Do 5dσ and 5fσ cross in AlHe¹⁴⁺?

An electron in ℝ³ has H = −½Δ − 13/r_A − 2/r_B in atomic units, with A and B fixed R apart. In ξ = (r_A+r_B)/R and η = (r_B−r_A)/R, the level 5dσ has axial angular momentum m = 0, 2 nodes in ξ and 2 nodes in η, and 5fσ has m = 0, one node in ξ and 3 nodes in η (the names are those of the united atom). Are their energies E(R) ever equal?

Bounds are rounded outwards (lower ones down, upper ones up). The column "apart by at least" and the percentage come from the printed bounds.

5dσ starts from charge 15's 5d as −9/2 − (156/175)R². 3sσ, 4pσ and 5dσ never cross, so at large R they end at −169/18 (n = 3 on A), −169/32 (n = 4 on A) and −169/50 (n = 5 on A), 5dσ with parabolic numbers n₁ = 2, n₂ = 2. There it is about −169/50 − 2/R.
5fσ starts from charge 15's 5f as −9/2 − (52/175)R². 2sσ, 3pσ, 4dσ and 5fσ never cross, so at large R they end at −169/8 (n = 2 on A), −169/18 (n = 3 on A), −169/32 (n = 4 on A) and −169/50 (n = 5 on A), 5fσ with parabolic numbers n₁ = 1, n₂ = 3. There it is about −169/50 − 2/R − 30/(13R²).
These series put 5dσ lower at small R and 5fσ lower at large R.

With E = −2p²/R², 2r_Ar_B(H−E) is the sum of X = −∂(ξ²−1)∂ + p²(ξ²−1) − 15Rξ on ξ > 1 and Y = −∂(1−η²)∂ + p²(1−η²) − 11Rη on |η| < 1. 5dσ pairs X's third eigenvalue α with Y's third β, and 5fσ the second with the fourth. As α + β grows with p and vanishes at the level, a level is above a trial energy exactly when its α + β > 0 there. On Laguerre and Legendre series, X and Y are diagonal plus a sum of squares. Dropping the squares beyond a cut gives exact floors under α and β, and zeroing the coefficients beyond it gives ceilings.
At R = 0.6 and p = 0.92, 5dσ has α ≤ −7.6 and β ≤ 7.5, so α + β ≤ −0.1; 5fσ has α ≥ −12.7 and β ≥ 12.9, so α + β ≥ 0.2. So 5dσ < −2(0.92/0.6)² < 5fσ.
At R = 1 and p = 1.55, 5dσ has α ≥ −8.7 and β ≥ 9.4, so α + β ≥ 0.7; 5fσ has α ≤ −14.9 and β ≤ 14.6, so α + β ≤ −0.3. So 5fσ < −2(1.55/1)² < 5dσ.
Hence they cross between 0.6 and 1. At 1, cuts at N Laguerre and L Legendre terms give:
N | L | 5fσ | 5dσ | apart by at least | time
4 | 5 | [−5.49, −4.74] | [−4.82, −4.49] | overlap | 5 ms
4 | 7 | [−4.969, −4.939] | [−4.602, −4.541] | 0.337 | 5 ms
5 | 9 | [−4.948, −4.947] | [−4.593, −4.592] | 0.354 | 5 ms

Bisecting [0.6, 1], with cuts that enclose each level to 1/30 of their difference before rounding:
R | 5dσ | 5fσ | lower | N, L (each the larger of the two levels')
0.8 | [−4.708, −4.706] | [−4.780, −4.779] | 5fσ | 5, 8
0.7 | [−4.750, −4.748] | [−4.701, −4.700] | 5dσ | 5, 8
0.75 | [−4.7302, −4.7300] | [−4.7385, −4.7383] | 5fσ | 5, 8
0.72 | [−4.743, −4.742] | [−4.716, −4.715] | 5dσ | 5, 8
0.74 | [−4.7344, −4.7342] | [−4.7306, −4.7304] | 5dσ | 5, 8
0.745 | [−4.7323, −4.7322] | [−4.7345, −4.7344] | 5fσ | 6, 9
0.742 | [−4.7336, −4.7335] | [−4.7321, −4.7320] | 5dσ | 6, 9
0.744 | [−4.73271, −4.73269] | [−4.73367, −4.73364] | 5fσ | 6, 9
A crossing lies in [0.742, 0.744], a range of 0.27%. The product RE falls as R grows, by the virial theorem, so the energy there is between 0.744×(−4.7327)/0.742 ≥ −4.746 and 0.742×(−4.7335)/0.744 ≤ −4.720, using long cuts for 5dσ's floor at 0.744 and its ceiling at 0.742.

There, uncertified, 5dσ has kinetic energy 4.42, ⟨ξ⟩ = 2.57 and ⟨η⟩ = −0.29 in its eigenfunctions of X and Y, and 5fσ has 5.32, 2.79 and −0.20, so the slopes differ by 0.90/0.742 ≈ 1.2. Both have m = 0, yet the non-crossing rule fails, because α is a further conserved quantity: about −8.15 for 5dσ and −13.4 for 5fσ.

Since RE falls, on a stretch [x, y] the difference 5dσ − 5fσ is at least (y × 5dσ's floor at y − x × 5fσ's ceiling at x)/y:
on [1.74, 2], (1.74×4.91 − 2×4.18)/2 ≥ 0.0917;
on [1.51, 1.74], (1.51×5.01 − 1.74×4.26)/1.74 ≥ 0.0877;
on [1.33, 1.51], (1.33×5.05 − 1.51×4.34)/1.51 ≥ 0.108;
on [1.2, 1.33], (1.2×5.04 − 1.33×4.42)/1.33 ≥ 0.127;
on [1.1, 1.2], (1.1×5.01 − 1.2×4.48)/1.2 ≥ 0.112;
on [1.025, 1.1], (1.025×4.96 − 1.1×4.54)/1.1 ≥ 0.0818;
on [1, 1.025], (1×4.94 − 1.025×4.58)/1.025 ≥ 0.239.
That excludes a crossing from 1 to 2.